Exactly solvable pieces for the spin-1 Heisenberg model on a bond-depleted checkerboard lattice, J = (1, 2/3, 1/2)

Spins 1 sit on an infinite checkerboard lattice with 1/3 of its bonds removed. Its 2D cell has four sites (A1, A2, B1, B2), and B2(0,−1) is B2 shifted by (0,−1) cells. Each cell's eight bonds form three symmetry classes:
class 1, J₁ = 1: A1–B1, A1–B2, A2–B1, A2–B2(0,−1) (making chains)
class 2, J₂ = 2/3: A1–A2(−1,0), A1–A2(−1,1) (making chains)
class 3, J₃ = 1/2: B1–B1(1,0), B2–B2(1,0) (making chains)
H = Σ J Sᵢ·Sⱼ counts each bond once, with ħ = 1. Bound the ground-state energy per site, e.

Decimal bounds are rounded outwards (lower ones down, upper ones up). Gaps and percentages come from the printed numbers.

Let cₖ be the mean of ⟨S·S⟩ over class k. The classes have 1, 1/2 and 1/2 bonds per site, so e = c₁ + (1/3)c₂ + (1/4)c₃. An operator inequality on a small piece, averaged over its symmetry copies, constrains c₁, c₂ and c₃ in any state. Minimizing e under such constraints gives a lower bound. A piece's sites are numbered as listed, and a sum of spins shares its letter with its quantum number.

Single bonds allow −2 ≤ c₁, c₂, c₃ ≤ 1, so e ≥ −19/6, with the optimum c = (−2, −2, −2).

Stars.
(a) On the three-arm star {A1, B1, B2, A2(−1,0)}, K = S₂+S₃+S₄ and T = S₁+K give S₁·K = (1/2)T(T+1) − (1/2)K(K+1) − 1, with minimum −4 at (K, T) = (3, 2) (next −3 at (2, 1), then −2 at (1, 0)). Its bonds 1–2, 1–3 (class 1) and 1–4 (class 2) give 2c₁ + c₂ ≥ −4, which the last optimum's −6 violates.
(b) The three-arm star {B1, A1, A2, B1(1,0)} has the levels of (a). Its bonds 1–2, 1–3 (class 1) and 1–4 (class 3) give 2c₁ + c₃ ≥ −4, which the last optimum's −6 violates.
(c) On the four-arm star {A1, B1, B2, A2(−1,0), A2(−1,1)}, K = S₂+S₃+S₄+S₅ and T = S₁+K give S₁·K = (1/2)T(T+1) − (1/2)K(K+1) − 1, with minimum −5 at (K, T) = (4, 3) (next −4 at (3, 2), then −3 at (2, 1)). Its bonds 1–2, 1–3 (class 1) and 1–4, 1–5 (class 2) give 2c₁ + 2c₂ ≥ −5, which the last optimum's −8 violates.
By (a), (b) and (c), e = (1/6)(2c₁ + c₂) + (1/4)(2c₁ + c₃) + (1/12)(2c₁ + 2c₂) ≥ −2/3 − 1 − 5/12 = −25/12, now at c = (−3/2, −1, −1).

Complete multipartite pieces.
(d) On the square {A1, B1(−1,0), B1, A2(−1,0)} (opposite corners first), K = S₁+S₂, L = S₃+S₄ and T = K+L give K·L = (1/2)T(T+1) − (1/2)L(L+1) − (1/2)K(K+1), with minimum −6 at (K, L, T) = (2, 2, 0) (next −5 at (2, 2, 1)). Its bonds 1–3, 2–4 (class 1), 1–4 (class 2) and 2–3 (class 3) give 2c₁ + c₂ + c₃ ≥ −6, which the last optimum's −5 satisfies.
They gain nothing, as c = (−3/2, −1, −1) still satisfies the one inequality kept for these pieces.

Trial states give upper bounds.
Put B1 and B2 down and A1 and A2 up, reversing with each step along the first axis. Then 4 of 4, 2 of 2 and 2 of 2 bonds are antiparallel, so c = (−1, −1, −1) and e ≤ −19/12 < −1.5833.
On each antiparallel bond, with i up and j down, now apply exp(−2iθ SˣᵢSʸⱼ), and write s = sin θ, u = cos θ. These gates commute, and a partner of spin S shortens a site's mean spin by u^(2S). Summing 2S over a site's partners gives m = 8. With g = uᵐ⁻¹, a gated bond's ⟨S·S⟩ is multiplied by gᵢgⱼ + s(gᵢ + gⱼ):
  c₁ = −u¹⁴ − 2su⁷
  c₂ = −u¹⁴ − 2su⁷
  c₃ = −u¹⁴ − 2su⁷
At s = 0.13, c ≈ (−1.13247, −1.13247, −1.13247) and e ≤ −1.7930.

Each row keeps the pieces above it, except in the last column. Gaps run from the exact fractions above to the −1.7930 of the gated state, relative to its magnitude.
pieces added | inequalities kept for these pieces (the strongest for each left side) | e ≥ | gap | e ≥ from these and single bonds
single bonds | 6 | −3.1667 | 77% | −3.1667
stars | 9 | −2.0834 | 16% | −2.0834
complete multipartite pieces | 1 | −2.0834 | 16% | −2.6667
The last column also rests on:
  for complete multipartite pieces, e = (1/2)c₁ + (1/12)c₂ + (1/4)(2c₁ + c₂ + c₃) ≥ −1 − 1/6 − 3/2 = −8/3
Of the inequalities kept in all rows together, six aren't printed above, as no bound in the table needs them.

So −2.0834 ≤ e ≤ −1.7930. The gated state leaves slack 0.6026 in (a), 0.6026 in (b) and 0.4701 in (c). Multiplied by 1/6, 1/4 and 1/12, that is 35%, 52% and 13% of the gap of 0.2904. With e ≤ −1.7930, the inequalities above force c₁ ≤ −0.689; −1.811 ≤ c₂ ≤ 0.621; c₃ ≤ 0.828.

Varying J₃ alone also uses:
  2c₁ ≥ −3, from equal weights on the two-arm star {A1, B1, B2}
  c₁ + 2c₃ ≥ −4, from equal weights on the three-arm star {B1, A1, B1(1,0), B1(−1,0)}
  2c₁ + 2c₃ ≥ −5, from equal weights on the four-arm star {B1, A1, A2, B1(1,0), B1(−1,0)}
The bound is then a broken line:
J₃ | optimal c | e ≥
0 to 4/3 | (−3/2, −1, −1) | −11/6 − (1/2)J₃
4/3 to 2 | (−1, −3/2, −3/2) | −3/2 − (3/4)J₃